Two-sided bounds on the π ionization energies of s-indacene

s-Indacene, C₁₂H₈, has the SMILES C1=CC2=CC3=CC=CC3=CC2=C1, whose order numbers its heavy atoms. It is held planar, with these (y, z) in Å and their images under (y, z) → (−y, −z): C1 (0, 3.38), C2 (1.14, 2.57), C3 (0.73, 1.20), C4 (1.44, 0), C5 (0.72, −1.20), C6 (1.14, −2.56). Hydrogens lie on the outer bisectors, with C–H = 1.09 Å. Ĥ is the Coulomb Hamiltonian of 8 of its 12 valence π electrons (72 electrons in all are frozen) in 8 orbitals: π₃² π₄² π₅² π₆² of Hartree–Fock (RHF) in 6-31G, and the lowest 4 of the 6 virtual π combinations closest to the STO-3G space. Its rounded integrals define a finite-basis problem, not the continuum one. Energies are in eV, with totals counted from E(RHF) = −458.821 Eh. The Fock levels are π₃ −10.35 (21% each on C10 and C4), π₄ −9.88 (22% each on C1 and C7), π₅ −7.01 (18% each on C1 and C7), π₆ −6.84 (17% each on C12 and C6), π₇ 1.24 (18% each on C12 and C6), π₈ 5.55 (26% each on C10 and C4), π₉ 8.76 (17% each on C11 and C5) and π₁₀ 9.76 (20% each on C1 and C7). Percentages are uncertified weights of orbitals on atoms and, below, of vectors in excitations i → a of the RHF determinant (only the largest are listed).

ψ is the lowest of 900 ¹Ag states (in C₂h). Bound the vertical ionization energies I₁ ≤ I₂ ≤ …, counted within each symmetry, to ²Au and ²Bg states of C₁₂H₈⁺ in the same orbitals, with trial spaces of up to n + 1 holes and n particles (1h, 2h1p, …) and sharp floors under higher levels. Bounds are rounded outwards. Widths are taken from the printed bounds; other table entries, intermediate steps and diagnostics use unrounded values.

As exceptions, the intervals for I + ε and comparisons between bounds come from the printed numbers. In the tables, the Ritz value θ₁ is an upper bound, and so is rounded up.

A converged Temple bound fixes ψ's energy at −1.6531. Counted from there, Ritz values θ_j are upper bounds on I_j. Let W be the Gram matrix of their residuals, with W₁₁ = σ₁². Let β_m be level m + 1, rounded down after an untimed diagonalization and proved by a Cholesky factorization, so that I_(m+1) ≥ β_m. If θ_m < β_m, the eigenvalues of the m×m matrix θ_j δ_jk − W_jk/√((β_m − θ_j)(β_m − θ_k)) are lower bounds on I₁ to I_m (Lehmann; Temple for m = 1).

²Au has 1176 states, beginning with 90% π₆ hole, 61% π₄ hole, 73% π₅ π₆ → π₇ and 83% π₄ π₅ → π₇, and β₁ = 9.23, β₂ = 9.44 and β₃ = 12.10. The bare π₆ hole has θ = 6.843 + 1.653, and 25% of its variance is from 2h1p terms; its largest part is 13% π₃ π₆ → π₇. At 4h3p, θ₁ = 7.032, θ₂ = 9.262, W₁₁ = 0.8156, W₂₂ = 0.9287 and |W₁₂| = 0.01731. Temple gives I₁ ≥ 7.032 − 0.8156/(9.23 − 7.032) ≈ 6.66. For m = 2 the diagonal is 7.032 − 0.8156/2.408 = 6.69 and 9.262 − 0.9287/0.178 = 4.04, and the coupling 0.01731/√(2.408×0.178) = 0.0264, so I₁ ≥ 4.05 and I₂ ≥ 6.69.
space | size | ms | θ₁ | σ₁ | I₁ ≥ (m = 1) | I₁ ≥ (m = 2) | I₁ ≥ (m = 3) | I₂ without β₁
1h | 2 | 3 | 8.50 | 5.05 | −26.21 | – | – | ≤ 11.54
2h1p | 34 | 4 | 7.96 | 4.39 | −7.16 | – | −6.36 | [−0.28, 10.29]
3h2p | 206 | 8 | 7.09 | 1.55 | 5.97 | −131 | 5.05 | [6.61, 9.42]
4h3p | 588 | 29 | 7.04 | 0.903 | 6.66 | 4.05 | 6.87 | [8.93, 9.27]
5h4p | 970 | 130 | 7.0118 | 0.192 | 6.9951 | 6.9965 | 7.0045 | [9.213, 9.237]
6h5p | 1142 | 200 | 7.0112 | 0.0886 | 7.0076 | 7.0079 | 7.0096 | [9.2324, 9.2352]
At 5h4p, m = 3 is 2.3 times as tight as Temple. At 3h2p, m = 2 is 120 times looser than Temple.

²Bg has 1176 states, beginning with 88% π₅ hole, 54% π₃ hole, 78% π₅² → π₇ and 50% π₆² → π₇, and β₁ = 9.09, β₂ = 10.25 and β₃ = 11.42. The bare π₅ hole has θ = 7.010 + 1.653, and 28% of its variance is from 2h1p terms; its largest part is 14% π₄ π₆ → π₇. At 3h2p, Temple gives I₁ ≥ 6.906 − 1.763²/(9.09 − 6.906) ≈ 5.48.
space | size | ms | θ₁ | σ₁ | I₁ ≥ (m = 1) | I₁ ≥ (m = 2) | I₁ ≥ (m = 3) | I₂ without β₁
1h | 2 | 3 | 8.67 | 5.51 | −62.43 | – | – | ≤ 12.01
2h1p | 34 | 4 | 7.93 | 4.53 | −9.78 | −866 | – | [−0.93, 10.23]
3h2p | 206 | 9 | 6.91 | 1.76 | 5.48 | 2.38 | −3.03 | [6.21, 9.36]
4h3p | 588 | 38 | 6.84 | 1.11 | 6.28 | 6.47 | 6.56 | [8.60, 9.13]
5h4p | 970 | 150 | 6.798 | 0.233 | 6.774 | 6.782 | 6.786 | [9.041, 9.097]
6h5p | 1142 | 250 | 6.7970 | 0.113 | 6.7913 | 6.7932 | 6.7941 | [9.0893, 9.0942]
At 5h4p, m = 3 is 2.0 times as tight as Temple. At 3h2p, m = 3 is 7.0 times looser than Temple.

The best bounds, including those from β, compare with Koopmans' theorem (ε is the Fock level, as rounded) as follows, for the distinct tabulated levels enclosed to within 2 eV:
state | largest part | I | width/I | Koopmans' −ε | I + ε
1 ²Bg | 88% π₅ hole | [6.7941, 6.7970] | 0.043% | 7.01 | [−0.2159, −0.2130]
1 ²Au | 90% π₆ hole | [7.0096, 7.0112] | 0.023% | 6.84 | [0.1696, 0.1712]
2 ²Bg | 54% π₃ hole | [9.09, 9.0942] | 0.046% | 10.35 | [−1.2600, −1.2558]
2 ²Au | 61% π₄ hole | [9.2324, 9.2352] | 0.030% | 9.88 | [−0.6476, −0.6448]

So 1 ²Bg lies at least 0.2126 eV below 1 ²Au, against Koopmans' order.